Classical Heisenberg spins on the star lattice, with J₁, J₂ and J₃

The infinite star lattice has sites (0,−5), (−5,0), (5,0), (3,1), (1,3), (0,5), repeated with periods (4,4) and (−4,8), with metric R² = x² + xy + y². Each site has a classical unit vector S in three dimensions, and H = Σ J Sᵢ·Sⱼ, counting each pair once, with couplings labelled by symmetry class.

class | R² | example | pairs per site
1 | 3 | (5,0) to (3,1) | 1
2 | 4 | (3,1) to (1,3) | 1/2
3 | 13 | (5,0) to (1,3) | 2

Bound the ground-state energy per site, E₀, for (J₁, J₂, J₃) = (5, 3, 3), (8, 4, 1), (3, −1, 1) and (3, 2, −2).

Decimal bounds are rounded outwards (lower ones down, upper ones up). The field that saturates the spins is rounded up, and gaps come from the printed bounds.

The Luttinger–Tisza method relaxes |S| = 1 on every site to ⟨|S|²⟩ = 1 on average. The energy is then a quadratic form in Fourier modes, so E₀ ≥ min λ(k), where λ is the lowest eigenvalue of Λ = ½ Σ J e^(ik·r), summed over the separations r from one sublattice to another. Here k·r = ux + vy, and the sublattices are those of (1,3), (3,1), (0,5), (0,−5), (5,0) and (−5,0). The nonzero upper entries are
Λ₁₂ = (1/2)J₂ e^(i(2u−2v))
Λ₁₃ = (1/2)J₁ e^(i(−u+2v))
Λ₁₄ = (1/2)J₃(e^(i(3u−4v)) + e^(i(−u+4v)))
Λ₁₅ = (1/2)J₃(e^(i(4u−3v)) + e^(i(−4u+v)))
Λ₁₆ = (1/2)J₁ e^(i(−2u+v))
Λ₂₃ = (1/2)J₃(e^(i(u−4v)) + e^(i(−3u+4v)))
Λ₂₄ = (1/2)J₁ e^(i(u−2v))
Λ₂₅ = (1/2)J₁ e^(i(2u−v))
Λ₂₆ = (1/2)J₃(e^(i(4u−v)) + e^(i(−4u+3v)))
Λ₃₄ = (1/2)J₂ e^(2iv)
Λ₃₅ = (1/2)J₃(e^(i(u+3v)) + e^(i(−3u−v)))
Λ₃₆ = (1/2)J₁ e^(i(−u−v))
Λ₄₅ = (1/2)J₁ e^(i(u+v))
Λ₄₆ = (1/2)J₃(e^(i(3u+v)) + e^(i(−u−3v)))
Λ₅₆ = (1/2)J₂ e^(2iu)

Symmetric points of the zone, with some exact eigenvalues, are:
k₁ = (0°, 0°): (2J₁ − J₂ − 4J₃)/2, (J₂ − J₁ − 2J₃)/2 (×2), (2J₃ − J₁ − J₂)/2 (×2), (2J₁ + J₂ + 4J₃)/2
k₂ = (30°, 0°): (J₂ − J₁ − 2J₃)/2, (2J₃ − J₁ − J₂)/2, and four more
k₃ = (30°, 15°): (J₂ − J₁ − 2J₃)/2, (2J₃ − J₁ − J₂)/2, and four more

For (5, 3, 3), in terms of each class's mean C = ⟨Sᵢ·Sⱼ⟩, the energy per site is E = 5C₁ + (3/2)C₂ + 6C₃ ≥ −25/2. A squared sum of the spins a, b, c, … of a cluster is never negative, and averaging it over the cluster's symmetry images constrains these means. Brackets give the classes of its pairs. Elaborate squares can do better than simple ones, but are listed only where they match the best bound from λ.
On the triangle a (4,−1), b (5,0), c (1,3) [ab in class 1; ac, bc in 3], L₁ = ⟨|a + b + c|²⟩ = 3 + 2C₁ + 4C₃ ≥ 0.
On the 4-site cluster a (4,−1), b (5,0), c (3,1), d (1,3) [ab, ac, bc in 1; cd in 2; ad, bd in 3], ⟨|a + b + c + d|²⟩ = 4 + 6C₁ + 2C₂ + 4C₃, so L₂ = 2 + 3C₁ + C₂ + 2C₃ ≥ 0.
On the sites of L₂, L₃ = ⟨|a + b + c + 2d|²⟩ = 7 + 6C₁ + 4C₂ + 8C₃ ≥ 0. So E + 61/12 = (3/4)L₁ + (5/6)L₂ + (1/6)L₃ ≥ 0.
In floating point, λ = −4, −4, −4.1949 at the symmetric points. The least found is −4.6125, at k = (14.9°, 7.3°). A grid of N steps along each reciprocal period misses at most B(2π/N)²/8, where B sums bounds on Λ's second derivatives in those phases. With B = 97/24, the grids N = 8, 64, 8192 (refined only where needed, in interval arithmetic) each have the least λ = −4.6125, and so prove E₀ ≥ −4.93, −4.6174, −4.6126, in 10 s. The eigenvector there would need |S|² = (0.785, 0.785, 0.768, 0.768, 1.447, 1.447) on the sublattices.
Coplanar spins at azimuth k·r + φ on the site at r (one φ for each sublattice), with k = (0°, 14.4°), φ = (0°, −53°, 127°, 180°, −116.5°, 63.5°), all at polar angle 90° (as whenever none is given), have C = (−0.164294, −0.238247, −0.561111) and E ≤ −4.5455. So −4.6126 ≤ E₀ ≤ −4.5455. Relative to the size of the upper bound, the gaps were 175% (bonds), 12% (squares) and 1.5% (Luttinger–Tisza). The lower bound used only ⟨|S|²⟩ = 1, so it holds for every mode. The uniform mode has eigenvalue 25/2, so at magnetization M, E ≥ −4.6126 + 17.1126M², and a field h ≥ 34.23, which adds −hM, saturates the spins.

For (8, 4, 1), E = 8C₁ + 2C₂ + 2C₃ ≥ −12.
On (4,−1), (5,0), (3,1) [all pairs in class 1], ⟨|a + b + c|²⟩ = 3 + 6C₁, so L₄ = 1 + 2C₁ ≥ 0.
On the sites of L₂, L₅ = ⟨|a + b + 2c + d|²⟩ = 7 + 10C₁ + 4C₂ + 4C₃ ≥ 0. So E + 5 = (3/2)L₄ + (1/2)L₅ ≥ 0.
Here λ = −5, −5, −5 at the symmetric points. The least found is −5, at every k sampled.
Coplanar spins with k = (30°, 0°), φ = (0°, 120°, 150°, −30°, 180°, −60°) have C = (−1/2, −1, 1/2) and E = −5. So E₀ = −5. The gaps were 140% (bonds) and 0 (squares).

For (3, −1, 1), E = 3C₁ − (1/2)C₂ + 2C₃ ≥ −11/2. Better, E + 3 = (1/2)L₁ + L₄ + (1/2)(1 − C₂) ≥ 0.
Here λ = −3, −3, −3 at the symmetric points. The least found is −3, at every k sampled.
Coplanar spins with k = (0°, 0°), φ = (0°, 0°, −120°, −120°, 120°, 120°) have C = (−1/2, 1, −1/2) and E = −3. So E₀ = −3. The gaps were 83% (bonds) and 0 (squares).

For (3, 2, −2), E = 3C₁ + C₂ − 4C₃ ≥ −8.
On the sites of L₁, L₆ = ⟨|a + b − c|²⟩ = 3 + 2C₁ − 4C₃ ≥ 0. So E + 9/2 = (1/2)L₄ + L₆ + (1 + C₂) ≥ 0.
Here λ = −9/2, −9/2, −9/2 at the symmetric points. The least found is −9/2, at every k sampled.
Coplanar spins with k = (0°, 0°), φ = (0°, 180°, −120°, 60°, −60°, 120°) have C = (−1/2, −1, 1/2) and E = −9/2. So E₀ = −9/2. The gaps were 78% (bonds) and 0 (squares).